Glauber dynamics of the Ising model with mixed couplings in a field on the stack of honeycomb layers

Every site of the stack of honeycomb layers (each site has 3 in-plane bonds and 2 interlayer bonds) has a spin + or −. A configuration's weight has a factor 3/4 per in-plane bond with equal spins, 3/2 per interlayer bond with equal spins and 2 per +. At rate 1 each site is redrawn given the rest. Bound the generator's least nonzero decay rate Δ, for all large periodic systems whose sides are multiples of 6 cells.

All bounds and ranges are rounded outwards (lower limits down, upper ones up). The percentage width comes from the printed bounds.

Dobrushin's bound. A one-site difference between two coupled copies heals at rate 1. It spreads to a neighbour no faster than its influence, the total variation by which it changes that neighbour's law. So Δ ≥ 1 − Σ influence. Throughout, outside neighbours are treated as independent, even if shared or adjacent, which only adds cases. A site's law, as one neighbour (the partner) changes, with one row for each value of its odds:
other neighbours | odds +:− without the partner | P(+) if the partner is +, − | influence (decimals rounded up)
in-plane bond (largest only):
in-plane ++, interlayer ++ | 81:32 | 243/371, 27/35 | 216/1855
in-plane ++, interlayer +− | 9:8 | 27/59, 3/5 | 42/295
in-plane ++, interlayer −− | 1:2 | 3/11, 2/5 | 7/55
in-plane +−, interlayer ++ | 9:2 | 27/35, 6/7 | 3/35
in-plane +−, interlayer +− | 2:1 | 3/5, 8/11 | 7/55
in-plane +−, interlayer −− | 8:9 | 2/5, 32/59 | 42/295
in-plane −−, interlayer +− | 32:9 | 8/11, 128/155 | 168/1705
in-plane −−, interlayer −− | 128:81 | 32/59, 512/755 | 0.1358
interlayer bond:
in-plane +++, interlayer + | 81:64 | 243/371, 27/59 | 0.1974
in-plane +++, interlayer − | 9:16 | 27/59, 3/11 | 120/649
in-plane ++−, interlayer + | 9:4 | 27/35, 3/5 | 6/35
in-plane ++−, interlayer − | 1:1 | 3/5, 2/5 | 1/5
in-plane +−−, interlayer + | 4:1 | 6/7, 8/11 | 10/77
in-plane +−−, interlayer − | 16:9 | 8/11, 32/59 | 120/649
in-plane −−−, interlayer + | 64:9 | 32/35, 128/155 | 96/1085
in-plane −−−, interlayer − | 256:81 | 128/155, 512/755 | 0.1477
Here 1 − (3·42/295 + 2·1/5) gives Δ ≥ 51/295.

Pairs. Minus the generator is a sum H of projectors hₓ = 1 − (conditional average over site x), which commute unless adjacent, so H² ≥ H + Σ{h,h′} over bonds. Also {h,h′} ≥ −c(h + h′), with c the two sites' maximal correlation given the rest. The largest distinct values:
bond | their odds without each other | joint weights | c²
in-plane | 9:8, 9:8 | [[81,96], [96,64]] | 4032²/(177·160·177·160) = 1764/87025
interlayer | 1:1, 1:1 | [[3,2], [2,3]] | 5²/(5·5·5·5) = 1/25
So the largest c on each bond equals the largest influence, and this gains nothing on Dobrushin.

The coefficient of h may depend on the other sites, which h leaves alone. An exact check shows {h,h′} + ah + a′h′ ≥ 0 with these a, listed by the site's odds without its partner, for partner +, −:
interlayer bond: 81:64 → 0.21, 0.19; 256:81 → 0.2, 0.11; 9:16 → 0.21, 0.23; 16:9 → 0.23, 0.15; 64:9 → 0.22, 0.03; 9:4 → 0.22, 0.13; 1:1 → 0.23, 0.19; 4:1 → 0.21, 0.08
in-plane bond: 81:32 → 0.11, 0.16; 128:81 → 0.12, 0.18; 9:8 → 0.12, 0.18; 32:9 → 0.09, 0.17; 1:2 → 0.1, 0.15; 9:2 → 0.08, 0.13; 2:1 → 0.11, 0.18; 8:9 → 0.12, 0.17; 8:1 → 0.06, 0.11
Over its bonds, a site's a add up, for example, to 2·0.21 + 3·0.11 = 0.75 amid in-plane +++, interlayer ++; 0.19 + 0.21 + 3·0.12 = 0.76 amid in-plane +++, interlayer +−; 2·0.22 + 0.16 + 2·0.08 = 0.76 amid in-plane ++−, interlayer ++; 0.13 + 0.23 + 0.18 + 2·0.11 = 0.76 amid in-plane ++−, interlayer +−; 2·0.19 + 0.15 + 2·0.12 = 0.77 amid in-plane ++−, interlayer −−; 0.23 + 0.08 + 0.09 + 2·0.18 = 0.76 amid in-plane +−−, interlayer +−; 2·0.15 + 0.12 + 2·0.17 = 0.76 amid in-plane +−−, interlayer −−. The largest possible sum is 0.77, so Δ ≥ 0.23.

Clusters. A semidefinite program shares the products in H² among the bonds and the connected sets of k sites, so that each set's Σb{h,h′} + Σah is ≥ 0 for every boundary. Then Δ ≥ 1 − Σa, summed over the sets that contain a site.
k | shapes | boundary cases | Δ ≥ (each a constant) | Δ ≥ (each a depends on the neighbours) | unknowns in the latter | seconds
2 | 2 | 81 | 0.172 | 0.268 | 34 | 0.05
3 | 3 | 927 | 0.192 | 0.281 | 163 | 1
Without the positive products of non-neighbours, k = 3 gives 0.276.

Upper bound. Δ ≤ ⟨H²⟩/⟨H⟩ for any test function. Take Σεₓuₓ, with u = 1, −1 on +, − and ε changing sign across in-plane bonds only. With dₓ = hₓuₓ, the ratio is 1 + 2Σ_bonds Re(ε*ε′)⟨dd′⟩/Σ_sites |ε|²⟨d²⟩. Each average lies between its extremes over all boundary conditions of a surrounding patch:
patch | ⟨d²⟩ | ⟨dd′⟩ in-plane | ⟨dd′⟩ interlayer | Δ ≤
10 sites (0.02 s) | 0.616 to 0.903 | 0.056 to 0.116 | −0.17 to −0.084 | 0.628
14 sites (0.03 s) | 0.667 to 0.896 | 0.063 to 0.114 | −0.169 to −0.098 | 0.571
20 sites (0.6 s) | 0.688 to 0.885 | 0.072 to 0.112 | −0.167 to −0.108 | 0.512
Per cell, the last is 1 + (−6·0.072 − 4·0.108)/(2·0.885). So 0.281 ≤ Δ ≤ 0.512, a width of 45% of the upper bound.